Testing a trial state with one node for a quartic-plus-octic potential in three dimensions

(a) A particle in three dimensions has H = −∇² + V with V = r⁸/4 + 4r⁴ (ħ²/2m = 1). E₀ < E₁ < … are its levels among radial states. Here ∇²ψ = ψ″ + 2ψ′/r, with weight r². The state ψ = (r − 5/6)φ with φ = e^(−3r) has as many nodes as the eigenfunction of E₁, and mean energy C. Prove or refute the claim E₁ ≤ C.
(b) As in (a), with V = r⁸ + 4r⁴ and ψ = (r − 4/5)φ.
(c) As in (a), with V = 4r⁸ + 4r⁴ and ψ = (r − 3/4)φ.

Bounds are rounded outwards (lower ones down, upper ones up), and C is rounded towards E₁. Gaps and percentages come from the rounded numbers as printed.

(a) The variational principle covers the trial state only if it is orthogonal to the exact lowest state. Here ψ′/φ = 7/2 − 3r. Averaging over the normalized φ², ⟨rⁿ⁺¹⟩/⟨rⁿ⟩ = (n + 3)/6, so ⟨r⟩ = 1/2, ⟨r²⟩ = 1/3, ⟨r⁴⟩ = 5/18, ⟨r⁵⟩ = 35/108, ⟨r⁶⟩ = 35/81, ⟨r⁸⟩ = 175/162, ⟨r⁹⟩ = 1925/972 and ⟨r¹⁰⟩ = 1925/486. Then
  norm = ⟨r² − 5r/3 + 25/36⟩ = 1/3 − 5/6 + 25/36 = 7/36
  kinetic = ⟨9r² − 21r + 49/4⟩ = 3 − 21/2 + 49/4 = 19/4
  potential = ⟨r¹⁰/4 − 5r⁹/12 + 25r⁸/144 + 4r⁶ − 20r⁵/3 + 25r⁴/9⟩ = 1925/1944 − 9625/11664 + 4375/23328 + 140/81 − 175/81 + 125/162 = 16145/23328
so C = (19/4 + 16145/23328)/(7/36) = 126953/4536 > 27.9.

The harmonic potential V₀ = 9r² has levels eₙ = 3(4n + 3). Since
  V − V₀ + 19/4 = r⁸/4 + 4r⁴ − 9r² + 19/4 = (r² − 1)²(r⁴/4 + r²/2 + 19/4) ≥ 0
min–max gives E₁ ≥ 21 − 19/4 = 65/4.

A second Ritz value is always an upper bound. Take φ = e^(−7r²/4) and the orthogonal χ = (r² − 3/7)φ. Matrix elements are taken as (g, Hh) = ∫(g′h′ + Vgh). Averaging over the normalized φ², ⟨rⁿ⁺²⟩/⟨rⁿ⟩ = (n + 3)/7, so ⟨r²⟩ = 3/7, ⟨r⁴⟩ = 15/49, ⟨r⁶⟩ = 15/49, ⟨r⁸⟩ = 135/343, ⟨r¹⁰⟩ = 1485/2401 and ⟨r¹²⟩ = 19305/16807. Then
  (φ, Hφ) = ⟨r⁸/4 + 4r⁴ + 49r²/4⟩ = 135/1372 + 60/49 + 21/4 = 4509/686
  (φ, Hχ) = ⟨r¹⁰/4 − 3r⁸/28 + 4r⁶ + 295r⁴/28 − 49r²/4⟩ = 1485/9604 − 405/9604 + 60/49 + 4425/1372 − 21/4 = −3303/4802
  (χ, Hχ) = ⟨r¹²/4 − 3r¹⁰/14 + 793r⁸/196 + 247r⁶/28 − 2329r⁴/98 + 49r²/4⟩ = 19305/67228 − 4455/33614 + 107055/67228 + 3705/1372 − 34935/4802 + 21/4 = 40713/16807
  ‖χ‖² = ⟨r⁴ − 6r²/7 + 9/49⟩ = 15/49 − 18/49 + 9/49 = 6/49
The Ritz values solve (E − 4509/686)(E − 13571/686) = 3636603/941192, so E₀ ≤ 4520/343 − √((4531/686)² + 3636603/941192) < 6.3 and E₁ ≤ 4520/343 + √((4531/686)² + 3636603/941192) < 20.1. That is less than C, so the claim is true here.

So 16.2 ≤ E₁ ≤ 20.1, a gap of 29% of the spacing E₁ − E₀ (13.4). Numerically (uncertified) E₁ ≈ 19.60. On the same scale the lower bound misses it by 25%, and the upper by 3.7%.

(b) Here ψ′/φ = 17/5 − 3r. Averaging over the normalized φ², ⟨rⁿ⁺¹⟩/⟨rⁿ⟩ = (n + 3)/6, so ⟨r⟩ = 1/2, ⟨r²⟩ = 1/3, ⟨r⁴⟩ = 5/18, ⟨r⁵⟩ = 35/108, ⟨r⁶⟩ = 35/81, ⟨r⁸⟩ = 175/162, ⟨r⁹⟩ = 1925/972 and ⟨r¹⁰⟩ = 1925/486. Then
  norm = ⟨r² − 8r/5 + 16/25⟩ = 1/3 − 4/5 + 16/25 = 13/75
  kinetic = ⟨9r² − 102r/5 + 289/25⟩ = 3 − 51/5 + 289/25 = 109/25
  potential = ⟨r¹⁰ − 8r⁹/5 + 16r⁸/25 + 4r⁶ − 32r⁵/5 + 64r⁴/25⟩ = 1925/486 − 770/243 + 56/81 + 140/81 − 56/27 + 32/45 = 4493/2430
so C = (109/25 + 4493/2430)/(13/75) = 5803/162 > 35.8.

The harmonic potential V₀ = 9r² has levels eₙ = 3(4n + 3). Since
  V − V₀ + 106/25 = r⁸ + 4r⁴ − 9r² + 106/25 = (r⁴ − 7/10)² + (27/5)(r² − 5/6)² ≥ 0
min–max gives E₁ ≥ 21 − 106/25 = 419/25.

Take φ = e^(−2r²) and the orthogonal χ = (r² − 3/8)φ. Averaging over the normalized φ², ⟨rⁿ⁺²⟩/⟨rⁿ⟩ = (n + 3)/8, so ⟨r²⟩ = 3/8, ⟨r⁴⟩ = 15/64, ⟨r⁶⟩ = 105/512, ⟨r⁸⟩ = 945/4096, ⟨r¹⁰⟩ = 10395/32768 and ⟨r¹²⟩ = 135135/262144. Then
  (φ, Hφ) = ⟨r⁸ + 4r⁴ + 16r²⟩ = 945/4096 + 15/16 + 6 = 29361/4096
  (φ, Hχ) = ⟨r¹⁰ − 3r⁸/8 + 4r⁶ + 29r⁴/2 − 14r²⟩ = 10395/32768 − 2835/32768 + 105/128 + 435/128 − 21/4 = −3279/4096
  (χ, Hχ) = ⟨r¹² − 3r¹⁰/4 + 265r⁸/64 + 13r⁶ − 439r⁴/16 + 49r²/4⟩ = 135135/262144 − 31185/131072 + 250425/262144 + 1365/512 − 6585/1024 + 147/32 = 270267/131072
  ‖χ‖² = ⟨r⁴ − 3r²/4 + 9/64⟩ = 15/64 − 9/32 + 9/64 = 3/32
The Ritz values solve (E − 29361/4096)(E − 90089/4096) = 3583947/524288, so E₀ ≤ 59725/4096 − √((7591/1024)² + 3583947/524288) < 6.8 and E₁ ≤ 59725/4096 + √((7591/1024)² + 3583947/524288) < 22.5. That is less than C, so the claim is true here.

So 16.7 ≤ E₁ ≤ 22.5, a gap of 39% of the spacing E₁ − E₀ (15.0). Numerically (uncertified) E₁ ≈ 21.61. On the same scale the lower bound misses it by 33%, and the upper by 5.9%.

(c) Here ψ′/φ = 13/4 − 3r. Averaging over the normalized φ², ⟨rⁿ⁺¹⟩/⟨rⁿ⟩ = (n + 3)/6, so ⟨r⟩ = 1/2, ⟨r²⟩ = 1/3, ⟨r⁴⟩ = 5/18, ⟨r⁵⟩ = 35/108, ⟨r⁶⟩ = 35/81, ⟨r⁸⟩ = 175/162, ⟨r⁹⟩ = 1925/972 and ⟨r¹⁰⟩ = 1925/486. Then
  norm = ⟨r² − 3r/2 + 9/16⟩ = 1/3 − 3/4 + 9/16 = 7/48
  kinetic = ⟨9r² − 39r/2 + 169/16⟩ = 3 − 39/4 + 169/16 = 61/16
  potential = ⟨4r¹⁰ − 6r⁹ + 9r⁸/4 + 4r⁶ − 6r⁵ + 9r⁴/4⟩ = 3850/243 − 1925/162 + 175/72 + 140/81 − 35/18 + 5/8 = 3305/486
so C = (61/16 + 3305/486)/(7/48) = 41263/567 > 72.7.

Let ξ = P exp(−∫W dr) have one node. States that vanish at ξ's node form a subspace of codimension one, on which Barta's argument works on each side, so E₁ ≥ inf U with U = Hξ/ξ = V + div W − W² + (2WP′ − ∇²P)/P and div W = W′ + 2W/r. W is chosen to cancel the pole, and primes mean d/dr. Take P = r² − 1/3 and W = 9r/2. Then
  2WP′ − ∇²P = 18r² − 6 = 18(r² − 1/3)
  V + div W − W² = 4r⁸ + 4r⁴ − 81r²/4 + 27/2
  U = 4r⁸ + 4r⁴ − 81r²/4 + 63/2
  U − 191/10 = 4r⁸ + 4r⁴ − 81r²/4 + 62/5 = 4(r⁴ − 7/8)² + 11(r² − 81/88)² + 63/3520 ≥ 0
so E₁ ≥ 191/10 = 19.1.

Take φ = e^(−5r²/2) and the orthogonal χ = (r² − 3/10)φ. Averaging over the normalized φ², ⟨rⁿ⁺²⟩/⟨rⁿ⟩ = (n + 3)/10, so ⟨r²⟩ = 3/10, ⟨r⁴⟩ = 3/20, ⟨r⁶⟩ = 21/200, ⟨r⁸⟩ = 189/2000, ⟨r¹⁰⟩ = 2079/20000 and ⟨r¹²⟩ = 27027/200000. Then
  (φ, Hφ) = ⟨4r⁸ + 4r⁴ + 25r²⟩ = 189/500 + 3/5 + 15/2 = 4239/500
  (φ, Hχ) = ⟨4r¹⁰ − 6r⁸/5 + 4r⁶ + 119r⁴/5 − 35r²/2⟩ = 2079/5000 − 567/5000 + 21/50 + 357/100 − 21/4 = −1197/1250
  (χ, Hχ) = ⟨4r¹² − 12r¹⁰/5 + 109r⁸/25 + 113r⁶/5 − 866r⁴/25 + 49r²/4⟩ = 27027/50000 − 6237/25000 + 20601/50000 + 2373/1000 − 1299/250 + 147/40 = 38877/25000
  ‖χ‖² = ⟨r⁴ − 3r²/5 + 9/100⟩ = 3/20 − 9/50 + 9/100 = 3/50
The Ritz values solve (E − 4239/500)(E − 12959/500) = 477603/31250, so E₀ ≤ 8599/500 − √((218/25)² + 477603/31250) < 7.7 and E₁ ≤ 8599/500 + √((218/25)² + 477603/31250) < 26.8. That is less than C, so the claim is true here.

So 19.1 ≤ E₁ ≤ 26.8, a gap of 43% of the spacing E₁ − E₀ (18.0). Numerically (uncertified) E₁ ≈ 25.51. On the same scale the lower bound misses it by 36%, and the upper by 7.2%.